Zero-point energy of ⁷⁴Ge³²S from local energies

The ¹Σ⁺ state of ⁷⁴Ge³²S, not rotating, is modelled in cm⁻¹ on the whole line by

H = −1.699 d²/dx² + V, V = 48660y² + 200y³ + 1700y⁴, y = 1 − e⁻ˣ < 1.

Here x = 1.5(r − 2.029) for a bond length r in Å, and the reduced mass 22.319 u gives the kinetic coefficient K = 1.699. V was fitted to CCSD(T)/def2-TZVPP energies from 1.83 to 2.31 Å (rms error 0.7 cm⁻¹ about its unrounded minimum) and made to keep a single well outside that range; the rounded numbers define H.

Enclose the lowest eigenvalue E₀, and test the spectroscopic formulas for ⁷⁴Ge³²S against it. All claims are about this model, not about experiment.

Bounds, including any figure marked "at least", are rounded outwards (lower ones down, upper ones up). Slacks and percentages come from the printed numbers.

Expanding, V = 48660(x² − 0.9959x³ + 0.6121x⁴ + …). Perturbation theory then gives levels Y₀₀ + ωₑ(v + ½) − ωₑxₑ(v + ½)², with ωₑ = 2√(1.699·48660) = 575.059440, ωₑxₑ = 1.599544 and Dunham's constant Y₀₀ = 0.021380.

A Morse curve D(y − η)² has levels (2v + 1)√(KD)(1 − η) − K(v + ½)². With D = 48664 and η = −6×10⁻⁶, V minus that curve is about −1.752×10⁻⁶ − 0.584y − 4y² + 200y³ + 1700y⁴, which is at least −0.015 (lowest at y = 0.032). So

E₀ ≥ √(1.699·48664)·1.000006 − 1.699/4 − 0.015 ≥ 287.103.

For A = d/dx + W(y), H = K A†A + U with U = V − KW² + K(1 − y)dW/dy, so E₀ ≥ min U. A linear W repeats the Morse comparison. A term wy² in W would cancel the 200y³ at w ≈ 0.348, and keeps U bounded below for |w| < √(1700/1.699) = 31.6. Take

W = −0.49795 + 169.25y + 0.35y²,
U ≈ 287.1345 + 0.01032y − 9.408y² − 1.289y³ + 1700y⁴.

U has minima 287.1211 at y = −0.053 and 287.1218 at y = 0.053, so E₀ ≥ 287.121. That removes 37% of the Morse bound's slack. It is still 0.030 under the best upper bound below, 287.1511121. In an uncertified grid solution the discarded K⟨A†A⟩ accounts for under 10⁻⁵ cm⁻¹, and the rest is the mean of U above the bound.

From above, take φ = exp(−168.8x − 169.3e⁻ˣ). Integrating by parts, 338.6⟨yⁿ⁺¹⟩ = (1 − n)⟨yⁿ⟩ + n⟨yⁿ⁻¹⟩, so ⟨y⟩ = 0.002953, ⟨y²⟩ = 0.002953337271, ⟨y³⟩ = 8.7222×10⁻⁶ and ⟨y⁴⟩ = 2.61151×10⁻⁵. The kinetic energy is 1.699·168.8/2, and

E₀ ≤ ⟨H⟩ ≈ 143.3956000 + 143.7093916 + 0.0017444 + 0.0443956, at most 287.151132.

The local energy Hφ/φ ≈ 287.216 − 37.57y² + 200y³ + 1700y⁴ has variance σ² = 0.018727. Also V ≥ 48700y² − 1, which puts E₁ above 858.1. Temple's inequality, E₀ ≥ ⟨H⟩ − σ²/(E₁ − ⟨H⟩), then lowers ⟨H⟩ by 0.018727/(858.1 − 287.151132) ≈ 0.0000328, to E₀ ≥ 287.151098.

Now multiply φ by a polynomial F(y). Any positive ψ gives Barta's bound E₀ ≥ min Hψ/ψ, which is the factorization with W = −ψ′/ψ; a linear program chooses F for it. Temple's bound uses the F of lowest energy (Ritz's). Each slack is the distance below 287.1511121, relative to the anharmonic shift |E₀ − ωₑ/2| = 0.379.

degree ≤ | Barta | slack | Temple | slack | Ritz (upper) | time
0 | 286.54 | 161% | 287.151098 | 0.0037% | 287.151132 | 100 ms
2 | 287.109 | 11% | 287.151101 | 0.0029% | 287.1511169 | 300 ms
4 | 287.118 | 8.7% | 287.1511119 | 5.3×10⁻⁵% | 287.1511121 | 400 ms
6 | 287.15055 | 0.15% | 287.1511120 | 2.6×10⁻⁵% | 287.1511121 | 700 ms
8 | 287.151099 | 0.0035% | 287.1511120 | 2.6×10⁻⁵% | 287.1511121 | 1.2 s

Barta's certificate for degree ≤ 6 is F = 1 − 0.0019484y + 0.01924y² − 0.09754y³ − 0.815y⁴ − 0.598y⁵ + 0.494y⁶. Its local energy dips to 287.150559 at y = −0.105, 287.150557 at y = −0.008 and 287.150553 at y = 0.084, while φ has an rms width of 0.054 in y. Sturm's theorem shows that neither F nor (H − 287.15055)(Fφ)/φ has a root with y ≤ 1.

Barta's bound passes Temple's for φ alone at degree 8. For ⁷⁴Ge³²S the best enclosure is 287.1511120 ≤ E₀ ≤ 287.1511121 cm⁻¹. Hence ωₑ/2 = 287.530 is too high by at least 0.37, ωₑ/2 − ωₑxₑ/4 = 287.1298 is too low by at least 0.021 and ωₑ/2 − ωₑxₑ/4 + Y₀₀ = 287.151214 is too high by at least 0.00010.

Gaps and ratios use the printed bounds unless stated. Intermediate decimals and uncertified values are each rounded from full precision. The final lower bound is the table's at degree 6, and the worked certificates are lower rungs.